Barta bounds for the 3dδ level of FBe¹²⁺ at R = 1.2

An electron in ℝ³ has H = −½Δ − 9/r_A − 4/r_B in atomic units, with A and B fixed 1.2 apart. With ξ = (r_A+r_B)/1.2 and η = (r_B−r_A)/1.2, 3dδ is ρ²e^(2iφ)f(ξ)g(η), in cylindrical ρ and φ, where f has no node and g has no node. We enclose its energy E without any integral.

Bounds are rounded outwards (lower ones down, upper ones up). Gaps come from the printed bounds.

The atomic ψ = ρ²e^(2iφ)exp(−3r_A) has Hψ/ψ = −9/2 − 4/r_B, which has no floor. With both cusps, ρ²e^(2iφ)exp(−3r_A − (4/3)r_B) has Hψ/ψ = −97/18 − 4cos θ, where AB subtends θ at the electron, so −169/18 ≤ E ≤ −25/18.

For E = −(25/18)p², 2r_Ar_B(H−E) acts on fg as the sum of
X = −(ξ²−1)∂² − 6ξ∂ + p²(ξ²−1) − 15.6ξ and Y = −(1−η²)∂² + 6η∂ + p²(1−η²) − 6η.
X's lowest eigenvalue α and Y's lowest β grow with p and cancel at 3dδ, so α + β ≥ 0 at some p proves E ≥ −(25/18)p². By Barta's inequality they lie within the ranges of Xf/f and Yg/g for positive trial functions.

From below, take p = 2.305, t = (ξ−1)/(ξ+1) in [0,1), and f = (ξ+1)^(0.39) e^(−2.305ξ)h(t). Then Xf/f has the term (4.61×3.39 − 15.6)ξ ≥ 0.0279, and the rest is −2.9679 − 0.9321t − [t(1−t)²h″ + (3 − 10.44t − 1.78t²)h′]/h. Put h = exp(∫v dt) with v = 0.08. That makes the rest
−3.2079 − 0.1033t + 0.1552t² − 0.0064t³,
whose turning and end values are −3.2079 at t = 0, −3.2253 at 0.34 and −3.1624 at 1. Adding the ξ term's 0.0279, α ≥ −3.198.
Put g = exp(∫v dη) with v = 1.08 + 0.62η. Then Yg/g = 5.3130 − 6η − 5.3130η² − (1−η²)(1.7864 + 1.3392η + 0.3844η²) + 6η(1.08 + 0.62η)
= 3.5266 − 0.8592η − 0.1910η² + 1.3392η³ + 0.3844η⁴,
whose turning and end values are 3.2400 at η = −1, 3.7683 at −0.45, 3.2384 at 0.47 and 4.2000 at 1. So β ≥ 3.238, α + β ≥ 0.04, and E ≥ −(25/18)(2.305)² ≥ −7.380. Here and below, coefficients are shown rounded, but each step and value uses the exact ones.

From above, take p = 2.27, and f = (ξ+1)^(0.43) e^(−2.27ξ)h(t). Then Xf/f has the term (4.54×3.43 − 15.6)ξ ≤ −0.0278, and the rest is −3.2422 − 1.0449t − [t(1−t)²h″ + (3 − 10.22t − 1.86t²)h′]/h. Put h = exp(∫v dt) with v = 0.09. That makes the rest
−3.5122 − 0.1332t + 0.1836t² − 0.0081t³,
whose turning and end values are −3.5122 at t = 0, −3.5368 at 0.37 and −3.4699 at 1. Adding the ξ term's −0.0278, α ≤ −3.497.
Put g = exp(∫v dη) with v = 1.21 + 0.35η. Then Yg/g = 5.1529 − 6η − 5.1529η² − (1−η²)(1.8141 + 0.847η + 0.1225η²) + 6η(1.21 + 0.35η)
= 3.3388 + 0.413η − 1.3613η² + 0.847η³ + 0.1225η⁴,
whose turning and end values are 0.8400 at η = −1, 3.3741 at 0.18, 3.2789 at 0.75 and 3.3600 at 1. So β ≤ 3.375, α + β ≤ −0.122, and E ≤ −(25/18)(2.27)² ≤ −7.15.

At p = 2.305, α's floor −3.198 becomes −3.88 without the coefficient 0.08. At p = 2.305, β's floor 3.238 becomes −2.28 without the coefficient 1.08 and −0.48 without the coefficient 0.62. Without (ξ+1)^(0.39), Xf/f would fall like −1.77ξ and give no bound.

Tuning p and the polynomials in the two exponents, of the listed degrees in t and η, gives these bounds on E. It starts from a fit to the finite-difference results below. The slack is how far the floors lie under α and β at the true p.
degrees | lower | upper | gap/(−E) | slack under α, β | time
0, 0 | −15.1 | −5.5 | 132% | 0.7, 9 | 4 ms
0, 1 | −9.40 | −7.00 | 33% | 0.7, 3 | 40 ms
1, 2 | −7.36 | −7.23 | 1.8% | 0.002, 0.2 | 80 ms
1, 3 | −7.285 | −7.265 | 0.27% | 0.002, 0.01 | 70 ms
2, 4 | −7.2800 | −7.2784 | 0.022% | 0.0001, 0.0009 | 80 ms
3, 6 | −7.279541 | −7.279505 | 0.00049% | <10⁻⁶, 5×10⁻⁵ | 0.1 s
4, 8 | −7.2795225 | −7.2795194 | 4.3×10⁻⁵% | <10⁻⁶, 4×10⁻⁶ | 0.1 s

Finite differences, uncertified, give E ≈ −7.27952 and α = −β ≈ −3.355. At degree 2, the best Yg/g touches its floor at −1.00 (weight 0.08) and 0.45 (weight 0.92), the weights being the Lagrange multipliers of the search for the highest floor. As a distribution these have ⟨η⟩ = 0.33 and ⟨η²⟩ = 0.27, against the true 0.33 and 0.23.